From density inequalities to an energy bound: the americium atom

The americium atom has 95 electrons and a fixed nucleus, with H = Σᵢ(−½∇ᵢ² − 95/rᵢ) + W (continuum, nonrelativistic, atomic units), where W sums 1/rᵢⱼ over 4465 pairs. A state with density ρ has kinetic energy T ≥ K∫ρ^(5/3) with K = 2.235 (Lieb–Thirring, with Frank, Hundertmark, Jex and Nam's constant), and ⟨W⟩ ≥ D(ρ) − C∫ρ^(4/3) with C = 1.68 (Lieb–Oxford), where D is the Hartree energy. Use them to bound Am's lowest energy E.

Bounds are rounded outwards (lower ones down, upper ones up). Gaps and percentages come from the printed numbers.

The Hartree–Fock determinant [Rn] 5f⁷ 6d 7s ¹⁰D° gives E ≤ −27695. It has T = 27696 against K∫ρ^(5/3) = 20619, and a repulsion 455 below its Hartree energy against the allowance C∫ρ^(4/3) = 998 (ρ spherically averaged). So Lieb–Thirring gives away 7077, or 26% of T, and Lieb–Oxford 543.

Without W, Lieb–Thirring gives E ≥ −1.471 × 95² × 95^(1/3) ≥ −60577, where the exact shells give −95²(2/2 + 8/8 + 18/18 + 32/32 + 35/50) ≥ −42418. To keep W, use D(ρ) ≥ ∫Vρ − D(σ), which drops D(ρ − σ) ≥ 0. Here σ is a sum of Gaussians of charges q and radii a, with the potential V = Σq erf(r/a)/r. Then E ≥ 95μ − D(σ) + ∫min[Kρ^(5/3) − Cρ^(4/3) − (95/r − V + μ)ρ], minimized over ρ at each point. With (q, a) = (2.7, 0.011), (15.6, 0.056), (37.7, 0.19), (36.3, 0.6) and μ = −1.5, E ≥ −41991. That beats the bare shells by 427.

Instead, apply Lieb–Thirring only to a share ε of T, just to tame the concave term, and keep the rest exact. As f(ρ) = εKρ^(5/3) − Cρ^(4/3) ≥ −C²ρ/(4εK), that costs about εT + 95C²/(4εK) = 27696ε + 30.0/ε, which suggests ε ≈ 0.033. The full bound is best at ε = 0.032, which leaves 95 electrons in h = −0.484∇² − 95/r + V − C²/(0.128K), a shift of about 9.87. Then (q, a) = (2.1, 0.012), (12.5, 0.06), (32.1, 0.2), (28.8, 0.52), (17.9, 1.4) gives D(σ) ≤ 10838.64 (the unrounded sum of self-energies near 147, 1039, 2055, 636, 91.3 and cross terms near 484, 380, 131, 30.3, 2168, 776, 180, 1872, 458, 390) and, per electron, the lower bounds 1s² −4052.06, 2s² −709.74, 2p⁶ −687.12, 3s² −186.77, 3p⁶ −175.71, 3d¹⁰ −154.58, 4s² −54.54, 4p⁶ −49.39, 4d¹⁰ −39.67, 4f¹⁴ −26.48, 5s² −19.34, 5p⁶ −17.34, 5d¹⁰ −13.85, 6s² −11.12, 6p⁶ −10.59, 7s² −10.12, 5f −10.06, 7p⁶ −10.06, so E ≥ −18250.42 − 10838.64 ≥ −29090.

A better line under f is a tangent to its convex envelope g, taken at the local value of σ: f(ρ) ≥ g(σ) + g′(σ)(ρ − σ). For ε = 0.048, g = f above ρ = (C/(2εK))³ = 480, where the determinant has about 24 electrons. Now h = −0.476∇² − 95/r + V + g′(σ), with (q, a) = (0.17, 0.0047), (1.3, 0.011), (5.4, 0.038), (16, 0.1), (39.1, 0.28), (30.1, 0.97). The tables give its terms at a few radii (adding V's parts as rounded), and then its filled levels beside the unscreened ones.

r | σ | V | g′(σ)
0.01 | 99600 | 17 + 104 + 157 + 180 + 158 + 35 = 651 | 280
0.03 | 12500 | 6 + 43 + 132 + 175 + 157 + 35 = 548 | 44.3
0.1 | 1360 | 2 + 13 + 54 + 135 + 151 + 35 = 390 | −2.87
0.3 | 107 | 0.6 + 4.3 + 18.0 + 53.3 + 113.4 + 33.9 = 223.5 | −6.58
1 | 2.05 | 0.2 + 1.3 + 5.4 + 16.0 + 39.1 + 25.7 = 87.7 | −6.58
3 | under 0.001 | 0.06 + 0.43 + 1.80 + 5.33 + 13.03 + 10.03 = 30.68 | −6.58
10 | under 0.001 | 0.02 + 0.13 + 0.54 + 1.60 + 3.91 + 3.01 = 9.21 | −6.58

subshell | electrons | −95²/(1.904n²) | determinant's orbital energy | level ≥
1s | 2 | −4740 | −3972 | −3883.09
2s | 2 | −1185 | −700 | −687.53
2p | 6 | −1185 | −677 | −667.62
3s | 2 | −527 | −181 | −180.37
3p | 6 | −527 | −170 | −170.35
3d | 10 | −527 | −149 | −151.34
4s | 2 | −296 | −47.7 | −50.31
4p | 6 | −296 | −42.5 | −45.53
4d | 10 | −296 | −32.6 | −36.47
4f | 14 | −296 | −19.0 | −23.78
5s | 2 | −190 | −10.9 | −16.31
5p | 6 | −190 | −8.69 | −14.40
5d | 10 | −190 | −4.82 | −10.98
6s | 2 | −132 | −1.58 | −7.96
6p | 6 | −132 | −0.911 | −7.54
7s | 2 | −96.7 | −0.151 | −7.12
6d | 7 | −132 | −0.182 | −7.08

With D(σ) ≤ 10927.38 (the unrounded sum of self-energies near 2.45, 61.3, 306, 1021, 2178, 373 and cross terms near 20.8, 27.1, 30.7, 26.8, 5.95, 200, 233, 205, 45.5, 911, 843, 189, 2374, 557, 1315) and ∫[σg′(σ) − g(σ)] ≤ 407.49, E ≥ −17468.40 − 10927.38 − 407.49 ≥ −28804. Other shares, with σ refitted, give:

ε | constant shift: E ≥ | tangent: E ≥ | gain
0.01 | −30526 | −30517 | 9
0.02 | −29307 | −29237 | 70
0.1 | −30579 | −29048 | 1531
0.2 | −34214 | −29806 | 4408

Evaluating each step in the determinant splits the gap (uncertified):

step | constant, ε = 0.032 | tangent, ε = 0.048
Lieb–Oxford | 543 | 543
Lieb–Thirring on εT | 226 | 340
replacing f by a line | 599 | 208
D(ρ − σ) | 7 | 5
the rest (orbital relaxation, mesh and rounding) | 20 | 13

The pointwise, constant and tangent bounds miss the determinant by 52%, 5.0% and 4.0% of its energy. In the last, Lieb–Oxford causes 49% of the gap. The bound −28804 closes 92% of the bare shells' gap. Onsager's smearing, which needs no share of T, gives the best bound, E ≥ −28140. The pointwise, constant and tangent bounds took 0.3, 1 and 8 seconds, but the constant one started from the σ of Onsager's bound, which took 5.